Josephson array with an opposing second harmonic on the plane of coupled ladders: moment bootstrap

On the infinite plane of coupled ladders (a square lattice whose horizontal bonds are, column by column, rungs and links), each site has a phase θ and an integer charge n = −i∂/∂θ. A site has 2 leg bonds, 1 rung bond and 1 link bond. With θ_ij = θ_i − θ_j,
H = ½ Σ n_i² − (1/3) Σ_leg cos θ_ij + (1/6) Σ_leg cos 2θ_ij − (2/3) Σ_rung cos θ_ij + (1/3) Σ_rung cos 2θ_ij − (1/6) Σ_link cos θ_ij + (1/12) Σ_link cos 2θ_ij.
Bound the ground-state energy per site, e.

Bounds and proved ranges are rounded outwards (lower ends down, upper ends up). Gaps come from the rounded bounds.

A first lower bound is an uncertainty relation. Let C + iS = (1/3) Σ_leg exp i(θ − θ_j) + (2/3) exp i(θ − θ_rung) + (1/6) exp i(θ − θ_link) around a site, so that C² + S² ≤ 9/4. For A = n − i(1/2)S, A†A ≥ 0 reads n² ≥ ½C − ¼S². Bounding each cos 2θ_ij by ±1, a site's energy is at least ½n² − ½C − 3/8 ≥ (1/8)C² − ¼C − 21/32, so e ≥ −25/32.

Trial states give the upper bounds −0.1731 from a mean-field product with |⟨exp iθ⟩| = 0.71; −0.1881 from a product of clusters of 4 sites.

The bootstrap works with the moments of a large periodic lattice's ground state, which stays a ground state when averaged over the space group, complex conjugation, the global phase and (θ, n) → (−θ, −n). Let 1 be a neighbour of site 0 across a leg bond, 2 be a neighbour across a rung bond and 3 be a neighbour across a link bond, with a prime for another such neighbour, and average over the choices. Products are Weyl-ordered. Then
e = ½⟨n²⟩ − (1/3)⟨cos(θ₀ − θ₁)⟩ − (1/3)⟨cos(θ₀ − θ₂)⟩ − (1/12)⟨cos(θ₀ − θ₃)⟩ + (1/6)⟨cos(2θ₀ − 2θ₁)⟩ + (1/6)⟨cos(2θ₀ − 2θ₂)⟩ + (1/24)⟨cos(2θ₀ − 2θ₃)⟩.
Minimizing this under constraints that the ground state obeys gives a lower bound. For any operators O, the matrix ⟨O†O′⟩ is positive (positivity), and ⟨[H, O]⟩ = 0 (stationarity). As no O can lower the energy, the matrix G(O, O′) = ½⟨O†[H, O′] + O′†[H, O]⟩ is positive too (stability). For example,
⟨[H, n₀ exp i(θ₀ − θ₁)]⟩ = −1/6 + (1/6)⟨cos(θ₀ − θ₁)⟩ − (1/6)⟨cos(θ₁ − θ₁′)⟩ − (1/3)⟨cos(θ₁ − θ₂)⟩ − (1/12)⟨cos(θ₁ − θ₃)⟩ − ⟨n₀n₁ cos(θ₀ − θ₁)⟩ + ⟨n₀² cos(θ₀ − θ₁)⟩ + (1/6)⟨cos(2θ₀ − 2θ₁)⟩ − (1/6)⟨cos(3θ₀ − 3θ₁)⟩ + (1/6)⟨cos(θ₀ + θ₁ − 2θ₁′)⟩ + (1/3)⟨cos(θ₀ + θ₁ − 2θ₂)⟩ + (1/12)⟨cos(θ₀ + θ₁ − 2θ₃)⟩ + (1/6)⟨cos(2θ₀ − θ₁ − θ₁′)⟩ + (1/3)⟨cos(2θ₀ − θ₁ − θ₂)⟩ + (1/12)⟨cos(2θ₀ − θ₁ − θ₃)⟩ − (1/6)⟨cos(3θ₀ − θ₁ − 2θ₁′)⟩ − (1/3)⟨cos(3θ₀ − θ₁ − 2θ₂)⟩ − (1/12)⟨cos(3θ₀ − θ₁ − 2θ₃)⟩ = 0
⟨[H, n₀ exp i(θ₀ − θ₂)]⟩ = −1/3 + (1/3)⟨cos(θ₀ − θ₂)⟩ − (1/3)⟨cos(θ₁ − θ₂)⟩ − (1/12)⟨cos(θ₂ − θ₃)⟩ − ⟨n₀n₂ cos(θ₀ − θ₂)⟩ + ⟨n₀² cos(θ₀ − θ₂)⟩ + (1/3)⟨cos(2θ₀ − 2θ₂)⟩ − (1/3)⟨cos(3θ₀ − 3θ₂)⟩ + (1/3)⟨cos(θ₀ − 2θ₁ + θ₂)⟩ + (1/12)⟨cos(θ₀ + θ₂ − 2θ₃)⟩ + (1/3)⟨cos(2θ₀ − θ₁ − θ₂)⟩ + (1/12)⟨cos(2θ₀ − θ₂ − θ₃)⟩ − (1/3)⟨cos(3θ₀ − 2θ₁ − θ₂)⟩ − (1/12)⟨cos(3θ₀ − θ₂ − 2θ₃)⟩ = 0
G(n, n) = (1/3)⟨cos(θ₀ − θ₁)⟩ + (1/3)⟨cos(θ₀ − θ₂)⟩ + (1/12)⟨cos(θ₀ − θ₃)⟩ − (2/3)⟨cos(2θ₀ − 2θ₁)⟩ − (2/3)⟨cos(2θ₀ − 2θ₂)⟩ − (1/6)⟨cos(2θ₀ − 2θ₃)⟩
G(exp(iθ), exp(iθ)) = 1/2
G(n exp(iθ), n exp(iθ)) = 1/8 + (3/2)⟨n²⟩ + (1/3)⟨cos(θ₀ − θ₁)⟩ + (1/3)⟨cos(θ₀ − θ₂)⟩ + (1/12)⟨cos(θ₀ − θ₃)⟩ − (2/3)⟨cos(2θ₀ − 2θ₁)⟩ − (2/3)⟨cos(2θ₀ − 2θ₂)⟩ − (1/6)⟨cos(2θ₀ − 2θ₃)⟩
G(exp(iθ), n exp(iθ)) = 1/4 + ⟨n²⟩

The first rung is positivity for the operators 1, n₀, and n_j and exp ±iθ_0j for the 4 neighbours j of site 0. Later rungs add stationarity and stability, which grow with the moments in use, and these groups of operators (not counting any that the first rung has):
phases (50 operators): exp iθ, exp 2iθ within three steps
far (32 operators): n and exp iθ_ij on bonds with an end within one step
two-step (28 operators): exp iθ_ik for two-step paths ijk that contain site 0
doubles (44 operators): exp 2iθ_ij on bonds at site 0, and exp ±i(θ_ji + θ_jk) for paths ijk that contain site 0
kicks (26 operators): exp iθ_i times 1, n_i, n_j or exp iθ_ij on the same bonds
currents (16 operators): n_i exp ±iθ_ij there
Each dual certificate is checked in interval arithmetic. Its residual is controlled by a priori bounds from ⟨n²⟩ ≤ 2.3, which holds because e is at most the energy of n = 0.

Each row keeps the earlier constraints. Where there was a choice, the first column shows the gap that each candidate would leave, and the best was taken. Gaps to −0.1881 are relative to the best trial state's gain over the state n = 0, which is 0.1881.
gap if added | added | moments | largest matrix | e ≥ | gap | seconds (other candidates excluded)
– | first rung | 22 | 14 | −0.5186 | 176% | 0.02
phases 176%, far 174%, two-step 169%, doubles 47%, kicks 42%, currents 46%, stationarity 176%, stability 176% | kicks | 78 | 26 | −0.2672 | 42% | 0.04
phases 35%, far 41%, two-step 40%, doubles 42%, currents 41%, stationarity 38%, stability 40% | phases | 194 | 46 | −0.2547 | 35% | 0.08
far 35%, two-step 35%, doubles 35%, currents 35%, stationarity 32%, stability 34% | stationarity | 194 | 46 | −0.2489 | 32% | 0.08
far 32%, two-step 32%, doubles 32%, currents 32%, stability 32% | two-step | 259 | 46 | −0.2483 | 32% | 0.1
far 32%, doubles 32%, currents 30%, stability 32% | currents | 280 | 58 | −0.2446 | 30% | 0.2
far 30%, doubles 24%, stability 28% | doubles | 600 | 102 | −0.2334 | 24% | 0.7
far 23%, stability 20% | stability | 1998 | 102 | −0.2257 | 20% | 10
– | far | 2585 | 134 | −0.2246 | 19% | 24
The last rung has 172 stationarity equations. Its gap is 27% without doubles, 26% without currents, 23% without stability, 21% without stationarity, 21% without two-step, 20% without far and still 19% without kicks or without phases.

Some optimal moments of the first and last rungs follow. They are uncertified, and quantities at an optimum use their unrounded values. Extremizing a moment on the last rung, with the energy held below the best trial state's, proves a range for it. A dash marks a first-rung moment that isn't in e, or a range that wasn't calculated.
moment | first rung | last rung | proved range
⟨n²⟩ | 0.06 | 0.31 | 0.19 to 0.45
⟨cos(θ₀ − θ₁)⟩ | 0.36 | 0.52 | 0.30 to 0.60
⟨cos(θ₀ − θ₂)⟩ | 0.38 | 0.56 | 0.37 to 0.63
⟨cos(θ₀ − θ₃)⟩ | 0.353 | 0.486 | –
⟨n₀n₁⟩ | – | −0.060 | –
⟨cos(2θ₀ − 2θ₁)⟩ | −0.738 | 0.040 | –
At the last optimum, G(exp(iθ), n exp(iθ))² ≤ G(exp(iθ), exp(iθ)) G(n exp(iθ), n exp(iθ)) reads 0.563² ≤ 0.500 × 0.923. In all, −0.2246 ≤ e ≤ −0.1881. Fitted to the last rung's moments, the operator A ≈ n₀ − 0.3i Σ_leg sin θ_0j − 0.44i Σ_rung sin θ_0j − 0.21i Σ_link sin θ_0j + 0.11i Σ_leg sin 2θ_0j + 0.19i Σ_rung sin 2θ_0j + 0.07i Σ_link sin 2θ_0j has ⟨A†A⟩ = 0.0071 before rounding, against 0.31 for its first term alone, so its square is a nearly tight constraint.

With kicks, phases, stationarity, two-step and currents added, at other Josephson couplings:
factor | e ≥ | trial state's e | ⟨n²⟩
1/4 | −0.0159 | −0.0087 | 0.006 to 0.13
1/2 | −0.073 | −0.036 | 0.02 to 0.32
2 | −0.649 | −0.581 | 0.31 to 0.67
4 | −1.525 | −1.431 | 0.42 to 0.97